A strict-correlation bound on the ground state of six electrons hopping on 11 sites of a square lattice

A finite lattice model has six spin-polarized electrons, at most one per site. The sites are A (2,0), B (0,1), C (2,1), D (3,1), E (0,2), F (1,2), G (2,2), H (3,2), J (1,3), K (2,3), L (3,3):

      A
  B   C D
  E F G H
    J K L

The Coulomb pair energy 60/r is rounded to w = 60, 42, 30, 27, 21, 20, 19, 17 at squared distances r² = 1, 2, 4, 5, 8, 9, 10, 13. With n_i counting the particles on site i, the Hamiltonian is Ĥ = T + W, where W is the total repulsion and T hops with amplitude −t = −20 along the bonds AC, BE, CD, CG, DH, EF, FG, FJ, GH, GK, HL, JK, KL. E₀ is its lowest eigenvalue.

Bounds are rounded outwards (lower ones down, upper ones up). Gaps come from the printed numbers.

The pair energies are
   B  C  D  E  F  G  H  J  K  L
A 27 60 42 21 27 30 27 19 20 19
B    30 20 60 42 27 19 27 21 17
C       60 27 42 60 42 27 30 27
D          19 27 42 60 21 27 30
E             60 30 20 42 27 19
F                60 30 60 42 27
G                   60 42 60 42
H                      27 42 60
J                         60 30
K                            60

Upper bounds. Without hopping, the best configuration (list of occupied sites) is ABDEJL, with repulsion 413, so E₀ ≤ 413. A trial vector from diagonalizing 462 states gives E₀ ≤ 339.34, with ⟨n⟩ = A 0.90, B 0.94, C 0.19, D 0.73, E 0.66, F 0.35, G 0.14, H 0.28, J 0.69, K 0.32, L 0.81 (rounding makes them total 6.01). Gaps are relative to the 73.66 that hopping gains.

Lower bounds. For any potential u, Ĥ = (T + Σ u_i n_i) + (W − Σ u_i n_i). The first part describes free fermions, and is at least the sum of its lowest filled levels, which are rounded down here. The second is classical, and is at least its minimum over the 462 configurations.
1. Take u = 0. The filled levels sum to −55.05 − 33.72 − 26.31 − 17.28 − 6.58 + 0.00 = −138.94. The classical minimum is 413, at ABDEJL. So E₀ ≥ 274.06 (gap 89%).
2. Take the mean field of the trial occupations, Σ_{j≠i} w_ij ⟨n_j⟩, rounded and shifted: u = (0, 10, 92, 23, 41, 88, 97, 70, 32, 69, 8). The filled levels sum to −8.17 − 4.26 − 0.92 + 13.70 + 18.81 + 45.10 = 64.26. The classical minimum is 517 − 360 = 157, at ACEFHK. So E₀ ≥ 221.26 (gap 160%).
3. Maximize over u, which is Kohn–Sham theory with the strictly correlated functional, and round: u = (0, 15, 42, 20, 28, 50, 50, 39, 28, 41, 14). The filled levels sum to −20.01 − 8.54 − 3.36 + 6.32 + 12.32 + 32.83 = 19.56. The classical minimum is 473 − 165 = 308, at ABCEHK (tied with 9 others). So E₀ ≥ 327.56 (gap 16%).

Before u is rounded, mixtures of the free ground states and of the classical minima share one density, A 0.90, B 0.78, C 0.26, D 0.74, E 0.51, F 0.35, G 0.35, H 0.32, J 0.71, K 0.32, L 0.75 (uncertified; rounding makes them total 5.99). The determinant of the filled levels is itself a trial state, with energy at most 345.5. The gap of 11.78 has two sources: the trial vector lies 3.25 above step 3's sum of levels and 8.53 above its classical minimum. Eight of the vector's likeliest configurations are
configuration | repulsion W | Σu | W − Σu above its minimum | probability
ABDEJL | 413 | 105 | 0 | 0.187
ABDFJL | 435 | 127 | 0 | 0.101
ABDEKL | 429 | 118 | 3 | 0.072
ABEHJL | 434 | 124 | 2 | 0.053
ABDFKL | 448 | 140 | 0 | 0.043
ABDGJL | 435 | 127 | 0 | 0.031
ABCEJL | 452 | 127 | 17 | 0.028
ABDEHJ | 451 | 130 | 13 | 0.027

Changing the hopping, with u optimized anew and each gap relative to that hopping's gain:
t | E₀ ≥, with u = 0 | E₀ ≥, best u | E₀ ≤ | gap
1 | 406.0 | 412.644 | 412.722 | 28%
3 | 392.1 | 409.87 | 410.54 | 27%
10 | 343.5 | 384.34 | 389.16 | 20%
20 | 274.0 | 327.56 | 339.34 | 16%
30 | 204.6 | 264.52 | 280.76 | 12%
100 | −281.6 | −205.54 | −181.14 | 4.1%